Ground state of 15 particles with the Coulomb repulsion 1/r in a 2D harmonic trap

15 identical classical particles move in 2 dimensions, each with the energy U = ρ²/2 at distance ρ from the centre. Each of the 105 pairs adds v = 1/r, with r the straight-line distance. Enclose the lowest energy E₀ over all configurations.

Bounds, including the cost of any other n, are rounded outwards (lower ones down, upper ones up). Gaps come from the printed bounds.

The tangent in r² at r = 2.47 gives v ≥ 0.60728 − 0.033181r² (rounded outwards). As Σ_pairs r² ≤ 15 Σρ², each particle is left with U − 0.497715ρ² ≥ 0, and E₀ ≥ 63.7. A regular 15-gon at ρ = 1.89 has the distances 0.786, 1.537, 2.222, 2.809, 3.274, 3.595, 3.759. Unrounded, they give v = 1.272, 0.6504, 0.4501, 0.3560, 0.3055, 0.2782, 0.2660, with U = 1.78605, so E₀ ≤ 80.47.

The best of 600 numerical descents (5 mirror lines), with its particles grouped by ρ, and with distances and energies from the unrounded positions:
particles | ρ | azimuths φ (°) | nearest r | ΣU | Σv within
5 | 0.946 | 36 108 180 252 324 | 1.112 | 2.23856 | 7.27269
10 | 2.08 to 2.19 | 0 36 72 108 144 180 216 252 288 324 | 1.24 to 1.32 | 22.79310 | 18.07545
Pairs between rows add 24.71518. The total, verified and rounded up, gives E₀ ≤ 75.0950.

Let K(x, x′) = Σ_m K_m(ρ, ρ′) cos m(φ − φ′). If each K_m is a positive semidefinite form in a few functions of ρ, then Σ_ij K, with i = j included, is a sum of squares. Subtracting it and sharing the one-body terms among the pairs gives E₀ ≥ 105 min [v − 2K(x, x′) + W(x) + W(x′)] with W = [U − K(x, x)]/14. With functions adapted to the trial configuration above, a semidefinite program picks K at sampled positions, and the minimum is then bounded rigorously on small cells, and far out by the growth of U. Its dual, the relaxed optimum, is a pair distribution that no configuration need have. The table gives its (uncertified) particle count and mean ρ in zones cut midway between the rows above. Gaps are relative to 15a|v′(a)| = 12.1, with a = 1.24 the median nearest distance.
functions for m = 0, 1, … | relaxed optimum | lower bound | gap | seconds
3 1 1 1 | 10.94 at 1.22, 4.06 at 2.4 | 69.52 | 46% | 7.0
4 2 2 1 1 1 | 2.5 at 0.6, 12.5 at 1.87 | 73.26 | 15% | 7.1
5 3 3 3 2 2 1 1 1 | 5.53 at 1, 9.47 at 2.15 | 74.785 | 2.6% | 8.7
7 5 5 4 4 3 3 2 2 2 1 1 1 | 5.03 at 0.94, 9.97 at 2.13 | 75.0839 | 0.092% | 10
9 7 7 6 6 5 5 5 4 4 3 3 2 2 2 1 1 1 | 4.99 at 0.95, 10.01 at 2.13 | 75.0889 | 0.050% | 16

A harmonic costs nothing on a thin ring where its own sum vanishes. On the trial's largest row, the unrounded angles give Σ_ij cos m(φ − φ′) = 0, 0, 0, 0, 0, 0, 0, 0, 0, 100, 0, 0, 0, 0 for m = 1 to 14. Most of the best kernel's gap of 0.0061 is lost in passing from sampled positions to whole cells.

The number n of particles with ρ < 1.5 is 5 in the trial and 4.99 in the best kernel's relaxed optimum. Once n is fixed, pairs with two, one or no particles there can have separate minima. For n = 5 a new kernel gives 10 × 0.7179054 + 50 × 0.7158858 + 45 × 0.7137099 ≥ 75.0902. One more kernel is made for n = 0 to 4 together and one for n = 6 to 15 together (53 s in all), and each n takes the best bound from any kernel, the earlier ones included:
n | E, at least
0 to 2 | 75.2920
3 | 75.2246
4 | 75.1460
5 | 75.0902
6 | 75.1458
7 | 75.2071
8 to 15 | 75.2667
Every ground state thus has n = 5, and any other n costs at least 0.05 more. In all, 75.0902 ≤ E₀ ≤ 75.0950, a gap of 0.040% against the tangent's 94%.